CH₃⁸⁺ as a T, lowest π state: a lower bound from the local energy, built term by term

An electron moves around these fixed nuclei, with positions (x, y, z) in bohr:
  1: charge 6 at (−0.004, 0, 0)
  2: charge 1 at (0.796, 0, 0)
  3: charge 1 at (−0.004, 0.8, 0)
  4: charge 1 at (−0.004, −0.8, 0)
E is the lowest level that is odd in z. In atomic units, without the constant repulsion between the nuclei, H = −∇²/2 + V, where V is the sum over the nuclei of −(charge)/(distance from the nucleus). The lowest such state is χ = z times a positive function, as it has no nodes beyond those that its symmetry forces. Since ∇²χ = 0, ∇²(χf) = χΔf, where Δf = ∇²f + 2∇χ·∇f/χ.
A variational calculation with many Gaussians gives E ≈ −7.524 (computed). The task is to prove a lower bound without a basis set.

Terms that are alike share a coefficient, and are written as sums:
  Σ is over all the nuclei
  Σ_A is over nucleus 1
  Σ_B is over nucleus 2
  Σ_C is over nuclei 3 and 4
  Σ_K is over the pair (1, 2), 0.80 apart
  Σ_L is over the pairs (1, 3) and (1, 4), 0.80 apart
  Σ_M is over the pairs (2, 3) and (2, 4), 1.1 apart
  Σ_T is over the triples (1, 2, 3) and (1, 2, 4)
Inside a sum, a, b and d are the electron's distances from the first, second and third nucleus. So |∇a| = 1 and Δa = 4/a, and c = ∇a·∇b is the cosine of the angle between the directions to the two nuclei. Also r² = x² + y² + z².

The local energy of φ = χ exp(−S) is
  W = Hφ/φ = V + ΔS/2 − |∇S|²/2.
For any state ψ of this symmetry, integration by parts gives ⟨ψ|H − W|ψ⟩ = ∫|∇ψ − ψ∇φ/φ|²/2 ≥ 0, so E ≥ inf W (Barta's inequality). Here S must be finite inside the region. It may have cusps, but no kink across a surface, which would add a delta function to W. W is concave in the coefficients of S, so optimizing them is a convex problem with one constraint for each configuration, and only a few constraints are active. Adding a multiple of f to S changes W at the rate Δf/2 − ∇S·∇f. It can raise the best bound by at most its coefficient times the sum of these rates, weighted by the active constraints' Lagrange multipliers. Limits are for ε → 0⁺. Where W diverges, the constraint is that its leading coefficient is not negative, and the rates are those of that coefficient. The rates use the printed coefficients. Multipliers and optimized values are only computed. The multipliers add up to 1, apart from those where W diverges, and negligible ones are left out. “Proved” means that W ≥ the bound was verified for all configurations by interval arithmetic on boxes, with 1/r as a coordinate far away, and with each pole bounded through its coefficient. Proved bounds are rounded down, and the gaps and their percentages come from the bounds and E as printed.

Start with S = α Σ_A(a) + β Σ_B(a) + γ Σ_C(a), a product of orbitals on all the nuclei. W's poles at the nuclei must not be negative, so α ≥ 3, β ≥ 1/2 and γ ≥ 1/2. But far away all the ∇a are parallel, so |∇S|² tends to at least 81/4, and the best bound is only −81/8. S needs each cusp only near its own nucleus.

Each new term comes from a scan of simple ones, with additive constants sized from the variational calculation. Every candidate in turn is added, with all the coefficients roughly optimized, and one is picked by how close its bound comes to the computed E, with a penalty for a long formula. The other candidates shown are sampled afterwards, favouring those that gain, but leaving out any that beat it or nearly tie. Pairs of the candidates shown are tried too, though some may be skipped. A pair is kept only if it looks clearly better than those tried that include the term picked and have no tiny coefficient. The search also tries dropping a term that it added earlier. These tries are reported only when they are adopted.

Round 1. About 310 candidates are tried for a term δf, including these:
  f = Σ_M((a − b)⁴), Δf = Σ_M(16(a − b)³/a − 16(a − b)³/b + 24(1 − c)(a − b)²).
  f = ln(10 Σ_A(exp(−1.5a)) + Σ_B(exp(−1.5a)) + Σ_C(exp(−1.5a))).
  f = ln(Σ_A(exp(−2.5a)) + Σ_B(exp(−2.5a)) + 0.5 Σ_C(exp(−2.5a))).
  f = √(0.5 + r²), Δf = 5/√(0.5 + r²) − r²/((0.5 + r²)√(0.5 + r²)).
  f = √(1 + r²), Δf = 5/√(1 + r²) − r²/((1 + r²)√(1 + r²)).
With all the coefficients optimized again:
  f | best δ | bound
  Σ_M((a − b)⁴) | −0.12 | −8.42
  ln(10 Σ_A(exp(−1.5a)) + Σ_B(exp(−1.5a)) + Σ_C(exp(−1.5a))) | −1.2 | −7.62
  ln(Σ_A(exp(−2.5a)) + Σ_B(exp(−2.5a)) + 0.5 Σ_C(exp(−2.5a))) | −0.22 | −7.66
  √(0.5 + r²) | −0.78 | −8.47
  √(1 + r²) | −0.86 | −8.46
Keep ln(10 Σ_A(exp(−1.5a)) + Σ_B(exp(−1.5a)) + Σ_C(exp(−1.5a))), so that S = α Σ_A(a) + β Σ_B(a) + γ Σ_C(a) + δ ln(10 Σ_A(exp(−1.5a)) + Σ_B(exp(−1.5a)) + Σ_C(exp(−1.5a))).
With δ = −1.2, γ = 0.14, β = 0.13 and α = 1.4, E ≥ −7.62 is proved, which leaves a gap of 0.096 to the computed E.
At the optimum, the active constraints are:
  (1) (0.51, 0.23, 0.5), 0.62 from nucleus 2: multiplier 0.5
  (2) (−0.5, 0, 0), 0.50 from nucleus 1: multiplier 0.5

Round 2. About 300 candidates are tried for a term ηf, including these:
  f = Σ_C(a²/(2 + a)), Δf = Σ_C(10/(2 + a) − 8a/(2 + a)² + 2a²/(2 + a)³).
  f = Σ_T(1/(a + b + d)).
  f = ln(Σ(a)), for which, with m for the sum, ∇m = Σ((1)∇a), Δm = Σ(4/a) and Δf = Δm/m − |∇m|²/m².
  f = Σ_K(ln(1 + (a − b)²)), Δf = Σ_K(8(a − b)/(a(1 + (a − b)²)) − 8(a − b)/(b(1 + (a − b)²)) + 4(1 − c)/(1 + (a − b)²) + 8(a − b)²(c − 1)/(1 + (a − b)²)²).
  f = Σ_K(a/(a + b)), Δf = Σ_K(4/(a(a + b)) − 2(3 + c)/(a + b)² − 4a/(b(a + b)²) + 4a(1 + c)/(a + b)³).
  f = Σ_L(b/(2 + a)), Δf = Σ_L(4/(b(2 + a)) − 4b/(a(2 + a)²) − 2c/(2 + a)² + 2b/(2 + a)³).
  f = Σ_K(ab/(a + b)), Δf = Σ_K(4a/(b(a + b)) + 4b/(a(a + b)) + 2c/(a + b) − 2a(3 + c)/(a + b)² − 2b(3 + c)/(a + b)² + 4ab(1 + c)/(a + b)³).
With all the coefficients optimized again:
  f | rates at (1), (2) | weighted sum | best η | bound
  Σ_C(a²/(2 + a)) | −0.14, 0.67 | 0.27 | 0.25 | −7.566
  Σ_T(1/(a + b + d)) | 0.36, 0.94 | 0.65 | 0.061 | −7.582
  ln(Σ(a)) | −0.13, −0.50 | −0.32 | −0.19 | −7.560
  Σ_K(ln(1 + (a − b)²)) | 0.61, −2.4 | −0.90 | −0.024 | −7.604
  Σ_K(a/(a + b)) | −0.88, 0.26 | −0.31 | −0.065 | −7.603
  Σ_L(b/(2 + a)) | −0.13, 0.028 | −0.051 | −0.56 | −7.592
  Σ_K(ab/(a + b)) | 0.20, 0.077 | 0.14 | 0.15 | −7.604
Keep ln(Σ(a)), so that S = α Σ_A(a) + β Σ_B(a) + γ Σ_C(a) + δ ln(10 Σ_A(exp(−1.5a)) + Σ_B(exp(−1.5a)) + Σ_C(exp(−1.5a))) + η ln(Σ(a)).
With η = −0.19, δ = −1.16, γ = 0.21, β = 0.189 and α = 1.488, E ≥ −7.562 is proved, which leaves a gap of 0.038.
At the optimum, the active constraints are:
  (1) (−0.7, 0, 0), 0.70 from nucleus 1: multiplier 0.68
  (2) (0.47, 0.24, 0.08), 0.41 from nucleus 2: multiplier 0.27
  (3) (−0.3, 0, 0), 0.30 from nucleus 1: multiplier 0.05

Round 3. About 290 candidates are tried for a term ζf, including these:
  f = x/√(1 + r²), Δf = 3r²x/((1 + r²)²√(1 + r²)) − 7x/((1 + r²)√(1 + r²)).
  f = Σ_M((a − b)²), Δf = Σ_M(20 − 8a/b − 8b/a − 4c).
  f = Σ_C(√(1 + a²)), Δf = Σ_C(5/√(1 + a²) − a²/((1 + a²)√(1 + a²))).
  f = Σ_K((a − b)³), Δf = Σ_K(−12a²/b + 48a + 12b²/a − 48b − 12ac + 12bc).
  f = Σ_M(a/(0.5 + b)), Δf = Σ_M(4/(a(0.5 + b)) − 4a/(b(0.5 + b)²) − 2c/(0.5 + b)² + 2a/(0.5 + b)³).
  f = Σ_M(1/(a + b)), Δf = Σ_M(−4/(a(a + b)²) − 4/(b(a + b)²) + 4(1 + c)/(a + b)³).
  f = ln(Σ(exp(−4a))), for which, with m for the sum, ∇m = Σ((−4 exp(−4a))∇a), Δm = Σ((16 − 16/a) exp(−4a)) and Δf = Δm/m − |∇m|²/m².
With all the coefficients optimized again:
  f | rates at (1), (2), (3) | weighted sum | best ζ | bound
  x/√(1 + r²) | 3.1, −2.7, 3.8 | 1.6 | 0.025 | −7.540
  Σ_M((a − b)²) | −1.7, −6.6, 0.0063 | −2.9 | −0.0079 | −7.546
  Σ_C(√(1 + a²)) | −0.26, 1.2, 2.0 | 0.25 | 0.072 | −7.548
  Σ_K((a − b)³) | 3.0, 0.82, 9.5 | 2.7 | 0.0087 | −7.544
  Σ_M(a/(0.5 + b)) | −2.0, 8.7, −3.1 | 0.83 | 0.017 | −7.550
  Σ_M(1/(a + b)) | 1.2, −7.5, 0.88 | −1.2 | −0.041 | −7.542
  ln(Σ(exp(−4a))) | 3.97, −7.59, −9.91 | 0.15 | no gain (meaning under about 1% of what is left to gain)
Keep x/√(1 + r²), so that S = α Σ_A(a) + β Σ_B(a) + γ Σ_C(a) + δ ln(10 Σ_A(exp(−1.5a)) + Σ_B(exp(−1.5a)) + Σ_C(exp(−1.5a))) + η ln(Σ(a)) + ζx/√(1 + r²).
With ζ = 0.025, η = −0.2, δ = −1.16, γ = 0.19, β = 0.2229 and α = 1.498, E ≥ −7.5403 is proved, which leaves a gap of 0.016.
At the optimum, the active constraints are:
  (1) (0.29, 0.36, 0.45), 0.65 from nucleus 1: multiplier 0.64
  (2) (−1.1, 0.7, 0), 1.1 from nucleus 3: multiplier 0.24
  (3) (−0.25, 0, 0), 0.25 from nucleus 1: multiplier 0.12

Round 4. About 280 candidates are tried for a term κf, including these:
  f = x²/(0.1 + r²), Δf = 2/(0.1 + r²) − 18x²/(0.1 + r²)² + 8r²x²/(0.1 + r²)³.
  f = Σ_M((a − b)²/(a + b)²), Δf = Σ_M(8(a − b)/(a(a + b)²) − 8(a − b)/(b(a + b)²) + 4(1 − c)/(a + b)² − 8(a − b)²/(a(a + b)³) − 8(a − b)²/(b(a + b)³) + 12(1 + c)(a − b)²/(a + b)⁴).
  f = Σ_A(√(0.5 + a²)), Δf = Σ_A(5/√(0.5 + a²) − a²/((0.5 + a²)√(0.5 + a²))).
  f = Σ_L((a − b)⁴), Δf = Σ_L(16(a − b)³/a − 16(a − b)³/b + 24(1 − c)(a − b)²).
  f = Σ_M(ab/(0.2 + a + b)), Δf = Σ_M(4a/(b(0.2 + a + b)) + 4b/(a(0.2 + a + b)) + 2c/(0.2 + a + b) − 2a(3 + c)/(0.2 + a + b)² − 2b(3 + c)/(0.2 + a + b)² + 4ab(1 + c)/(0.2 + a + b)³).
  f = Σ_L(a/(0.5 + b)), Δf = Σ_L(4/(a(0.5 + b)) − 4a/(b(0.5 + b)²) − 2c/(0.5 + b)² + 2a/(0.5 + b)³).
With all the coefficients optimized again:
  f | rates at (1), (2), (3) | weighted sum | best κ | bound
  x²/(0.1 + r²) | −0.026, −1.7, −18 | −2.6 | −0.00085 | −7.5379
  Σ_M((a − b)²/(a + b)²) | 0.86, 0.079, 0.19 | 0.59 | 0.0086 | −7.5350
  Σ_A(√(0.5 + a²)) | 0.198, −1.75, 2.19 | −0.030 | −0.011 | −7.5395
  Σ_L((a − b)⁴) | −0.31, 0.22, 0.27 | −0.11 | no gain
  Σ_M(ab/(0.2 + a + b)) | 0.592, −2.05, −0.0328 | −0.12 | −0.067 | −7.5325
  Σ_L(a/(0.5 + b)) | −0.772, −1.13, 6.73 | 0.042 | 0.017 | −7.5394
Keep Σ_M(ab/(0.2 + a + b)), so that S = α Σ_A(a) + β Σ_B(a) + γ Σ_C(a) + δ ln(10 Σ_A(exp(−1.5a)) + Σ_B(exp(−1.5a)) + Σ_C(exp(−1.5a))) + η ln(Σ(a)) + ζx/√(1 + r²) + κ Σ_M(ab/(0.2 + a + b)).
With κ = −0.067, ζ = 0.038, η = −0.2, δ = −1.24, γ = 0.202, β = 0.261 and α = 1.385, E ≥ −7.5329 is proved, which leaves a gap of 0.0089.

In all, S = 1.385 Σ_A(a) + 0.261 Σ_B(a) + 0.202 Σ_C(a) − 1.24 ln(10 Σ_A(exp(−1.5a)) + Σ_B(exp(−1.5a)) + Σ_C(exp(−1.5a))) − 0.2 ln(Σ(a)) + 0.038x/√(1 + r²) − 0.067 Σ_M(ab/(0.2 + a + b))
gives E ≥ −7.5329. The gap is 0.12% of the binding energy, −E.